From D towards DQG, one inequality at a time: GeF₂ with Ge–F1 at 2.1 Å, (6e, 6o)

The model geometry is C2v, with these bond lengths in Å: each Ge–F 1.75. Angle: F1–Ge–F2 97°. From there Ge–F1 is set to 2.1 Å, the pieces moving rigidly. H is the Coulomb Hamiltonian of 6 electrons in the 6 natural orbitals of a ¹A′ CASSCF/def2-SVP solution, with 22 inner orbitals (16 a′, 6 a″) kept full. This finite model is defined by its integrals in double precision, and its lower bounds say nothing about the continuum.

Orbitals (Cs labels; main atomic weights; outer means beyond the valence shells):
1 (a′): σ(Ge–F2); F2 2p 73%, Ge 4s 11%
2 (a′): σ(Ge–F1); F1 2p 72%, Ge 4s 11%
3 (a′): on Ge; Ge 4s 65%, Ge 4p 23%
4 (a″): Ge 4pπ
5 (a′): σ*(Ge–F1); Ge 4p 55%, F1 2p 13%, non-valence 21%
6 (a′): partly outer

The determinant Φ with occupations |222000⟩ lies at −2273.8427 hartree. E is H's lowest singlet eigenvalue, in millihartree (mEh) from there, and −E will be called the correlation energy. Starting from the D lower bound, how much does each short violated inequality of type Q or G buy?

Energy bounds are rounded outwards (lower ones down, upper ones up). The gaps and percentages that follow come from the printed numbers.

⟨H⟩ is linear in the one- and two-electron density matrices (the moments), so its minimum under conditions that every state obeys is a lower bound, here certified in interval arithmetic. The minimizing moments are called the optimum. With annihilators a, occupations n = a†a and their total N, ⟨B†B⟩ ≥ 0 for any linear combination B of monomials aa (D), a†a† (Q) or a†a (G). The moments are spin-invariant, and obey the sum rules ⟨X(N − 6)⟩ = ⟨XS_z⟩ = 0 for X = 1 or a†a.

Full CI (100 ¹A′ functions) gives a state Ψ with the leading weights |222000⟩ 0.948, |220200⟩ 0.025, |202020⟩ 0.011, |022002⟩ 0.0054, |211020⟩ 0.0029, |211200⟩ 0.0018 and occupations 1.985, 1.970, 1.939, 0.056, 0.033, 0.016. Ψ proves E ≤ −62.096 and is numerically exact, so a lower bound's gap to that is its own slack. D gives E ≥ −2963.6, a gap of 4673% of the correlation energy, and DQG gives E ≥ −63.346 (2.0%, in 0.06 s). Each step below finds a few monomials that expose a violation in the last optimum, imposes the condition on all their combinations (a small block of its matrix), and minimizes again. Progress is given as a share of the way from D to DQG. Moments are uncertified, and those of the D optimum include the occupations 2.876, 2.711, 0.143, 0.000, 0.195, 0.075.

Step 1. The optimum violates G on orbitals 1 [σ(Ge–F2)] and 2 [σ(Ge–F1)]. For B = a†₁↑a₂↓, B†B = (1−n₁↑)n₂↓ = n₂↓ − n₁↑n₂↓ has the mean 0.007 in Ψ, but −2.345 in that optimum. Then E ≥ −1983.0, up by 980.6, and 34% of the way.

Step 2. The optimum violates G on orbitals 1 [σ(Ge–F2)], 2 [σ(Ge–F1)] and 3 [on Ge]. Take B₁ = a†₃↑a₂↓ and B₂ = a†₁↑a₂↓.
rounded mean of | Ψ | after step 1
B₁†B₁ = n₂↓(1−n₃↑) = n₂↓ − n₂↓n₃↑ | 0.027 | 0.253
B₂†B₂ = (1−n₁↑)n₂↓ = n₂↓ − n₁↑n₂↓ | 0.007 | 0.000
B₁†B₂ = −n₂↓a†₁↑a₃↑ | 0.000 | 1.128
In the last column B₂ has a mean square of about zero, which by Cauchy–Schwarz leaves no room for such a cross term. For B = B₁ − B₂, ⟨B†B⟩ = 0.253 + 0.000 − 2×1.128 = −2.003, against 0.034 in Ψ. Then E ≥ −1802.2, up by 180.8, and 40% of the way.

Step 3. The optimum violates G on orbitals 1 [σ(Ge–F2)], 2 [σ(Ge–F1)] and 3 [on Ge]. Take B₁ = a†₂↑a₁↓ and B₂ = a†₃↑a₁↓.
rounded mean of | Ψ | after step 2
B₁†B₁ = n₁↓(1−n₂↑) = n₁↓ − n₁↓n₂↑ | 0.014 | −0.083
B₂†B₂ = n₁↓(1−n₃↑) = n₁↓ − n₁↓n₃↑ | 0.029 | −0.288
B₁†B₂ = −n₁↓a†₃↑a₂↑ | 0.000 | 0.995
The last column's −0.288 for B₂ is already impossible, and the cross term makes it worse. For B = B₁ − B₂, ⟨B†B⟩ = −0.083 − 0.288 − 2×0.995 = −2.361, against 0.043 in Ψ. Then E ≥ −1599.5, up by 202.7, and 47% of the way.

Step 4. The optimum violates G on orbitals 1 [σ(Ge–F2)], 2 [σ(Ge–F1)] and 3 [on Ge]. Take B₁ = a†₁↑a₃↓ and B₂ = a†₂↑a₃↓.
rounded mean of | Ψ | after step 3
B₁†B₁ = (1−n₁↑)n₃↓ = n₃↓ − n₁↑n₃↓ | 0.007 | −0.265
B₂†B₂ = (1−n₂↑)n₃↓ = n₃↓ − n₂↑n₃↓ | 0.012 | −0.265
B₁†B₂ = −n₃↓a†₂↑a₁↑ | 0.000 | 0.834
The last column's −0.265 for B₁ is already impossible, and the cross term makes it worse. For B = B₁ − B₂, ⟨B†B⟩ = −0.265 − 0.265 − 2×0.834 = −2.198, against 0.019 in Ψ. Then E ≥ −1508.5, up by 91.0, and 50% of the way.

Step 5. The optimum violates Q on orbital 1 [σ(Ge–F2)]. For B = a†₁↑a†₁↓, B†B = (1−n₁↑)(1−n₁↓) = 1 − n₁↑ − n₁↓ + n₁↑n₁↓ has the mean 0.007 in Ψ, but −0.492 in that optimum. Then E ≥ −1448.0, up by 60.5, and 52% of the way.

Step 6. The optimum violates G on orbitals 1 [σ(Ge–F2)] and 2 [σ(Ge–F1)]. Take B₁ = a†₁↑a₂↑ and B₂ = a†₂↓a₁↓.
rounded mean of | Ψ | after step 5
B₁†B₁ = (1−n₁↑)n₂↑ = n₂↑ − n₁↑n₂↑ | 0.008 | −0.083
B₂†B₂ = n₁↓(1−n₂↓) = n₁↓ − n₁↓n₂↓ | 0.015 | −0.100
B₁†B₂ = a†₂↑a₁↑a†₂↓a₁↓ = a†₂↑a†₂↓a₁↓a₁↑ | 0.001 | −0.614
The last column's −0.100 for B₂ is already impossible, and the cross term makes it worse. For B = B₁ + B₂, ⟨B†B⟩ = −0.083 − 0.100 − 2×0.614 = −1.411, against 0.025 in Ψ. Then E ≥ −1421.0, up by 27.0, and 53% of the way.

Step 7. The optimum violates Q on orbitals 2 [σ(Ge–F1)] and 3 [on Ge]. Take B₁ = a†₃↑a†₃↓ and B₂ = a†₂↑a†₂↓.
rounded mean of | Ψ | after step 6
B₁†B₁ = (1−n₃↑)(1−n₃↓) = 1 − n₃↑ − n₃↓ + n₃↑n₃↓ | 0.027 | 0.071
B₂†B₂ = (1−n₂↑)(1−n₂↓) = 1 − n₂↑ − n₂↓ + n₂↑n₂↓ | 0.012 | −0.129
B₁†B₂ = a₃↓a₃↑a†₂↑a†₂↓ = a†₂↑a†₂↓a₃↓a₃↑ | 0.004 | −0.580
The last column's −0.129 for B₂ is already impossible, and the cross term makes it worse. For B = B₁ + B₂, ⟨B†B⟩ = 0.071 − 0.129 − 2×0.580 = −1.218, against 0.047 in Ψ. Then E ≥ −1327.5, up by 93.5, and 56% of the way.

Step 8. The optimum violates G on orbitals 1 [σ(Ge–F2)] and 2 [σ(Ge–F1)]. Take B₁ = a†₁↑a₂↓ and B₂ = a†₂↑a₂↓.
rounded mean of | Ψ | after step 7
B₁†B₁ = (1−n₁↑)n₂↓ = n₂↓ − n₁↑n₂↓ | 0.007 | 0.047
B₂†B₂ = (1−n₂↑)n₂↓ = n₂↓ − n₂↑n₂↓ | 0.003 | −0.084
B₁†B₂ = −n₂↓a†₂↑a₁↑ | −0.001 | 0.558
The last column's −0.084 for B₂ is already impossible, and the cross term makes it worse. For B = B₁ − B₂, ⟨B†B⟩ = 0.047 − 0.084 − 2×0.558 = −1.153, against 0.012 in Ψ. Then E ≥ −1230.3, up by 97.2, and 60% of the way.

Step 9. The optimum violates Q on orbitals 1 [σ(Ge–F2)] and 3 [on Ge]. Take B₁ = a†₃↑a†₃↓ and B₂ = a†₁↑a†₁↓.
rounded mean of | Ψ | after step 8
B₁†B₁ = (1−n₃↑)(1−n₃↓) = 1 − n₃↑ − n₃↓ + n₃↑n₃↓ | 0.027 | 0.055
B₂†B₂ = (1−n₁↑)(1−n₁↓) = 1 − n₁↑ − n₁↓ + n₁↑n₁↓ | 0.007 | 0.000
B₁†B₂ = a₃↓a₃↑a†₁↑a†₁↓ = a†₁↑a†₁↓a₃↓a₃↑ | 0.002 | −0.553
In the last column B₂ has a mean square of about zero, which by Cauchy–Schwarz leaves no room for such a cross term. For B = B₁ + B₂, ⟨B†B⟩ = 0.055 + 0.000 − 2×0.553 = −1.051, against 0.038 in Ψ. Then E ≥ −1215.5, up by 14.8, and 60% of the way.

Step 10. The optimum violates G on orbitals 2 [σ(Ge–F1)] and 3 [on Ge]. Take B₁ = a†₂↑a₂↓ and B₂ = a†₂↑a₃↓.
rounded mean of | Ψ | after step 9
B₁†B₁ = (1−n₂↑)n₂↓ = n₂↓ − n₂↑n₂↓ | 0.003 | 0.075
B₂†B₂ = (1−n₂↑)n₃↓ = n₃↓ − n₂↑n₃↓ | 0.012 | 0.000
B₁†B₂ = (1 − n₂↑)a†₂↓a₃↓ | 0.004 | −0.440
In the last column B₂ has a mean square of about zero, which by Cauchy–Schwarz leaves no room for such a cross term. For B = B₁ + B₂, ⟨B†B⟩ = 0.075 + 0.000 − 2×0.440 = −0.805, against 0.023 in Ψ. Then E ≥ −1149.9, up by 65.6, and 63% of the way.

Some later steps, taken in the same way:
step | type | the block's lowest eigenvalue | E ≥ | of the way | gap over −E
15 | Q | −0.36 | −848.0 | 73% | 1266%
20 | Q | −0.19 | −623.5 | 81% | 904%
30 | G | −0.12 | −441.1 | 87% | 610%
40 | Q | −0.086 | −362.9 | 90% | 484%

At step 10, withdrawing the block of step 1, 2, 3, 4, 5, 6, 7, 8, 9 or 10 would cost under 0.1, 47.5, 1.3, 36.6, under 0.1, 9.9, 152.3, 74.6, 34.1 or 65.6 mEh. After step 40, the whole matrices still have an eigenvalue of −0.52 in Q and −0.73 in G.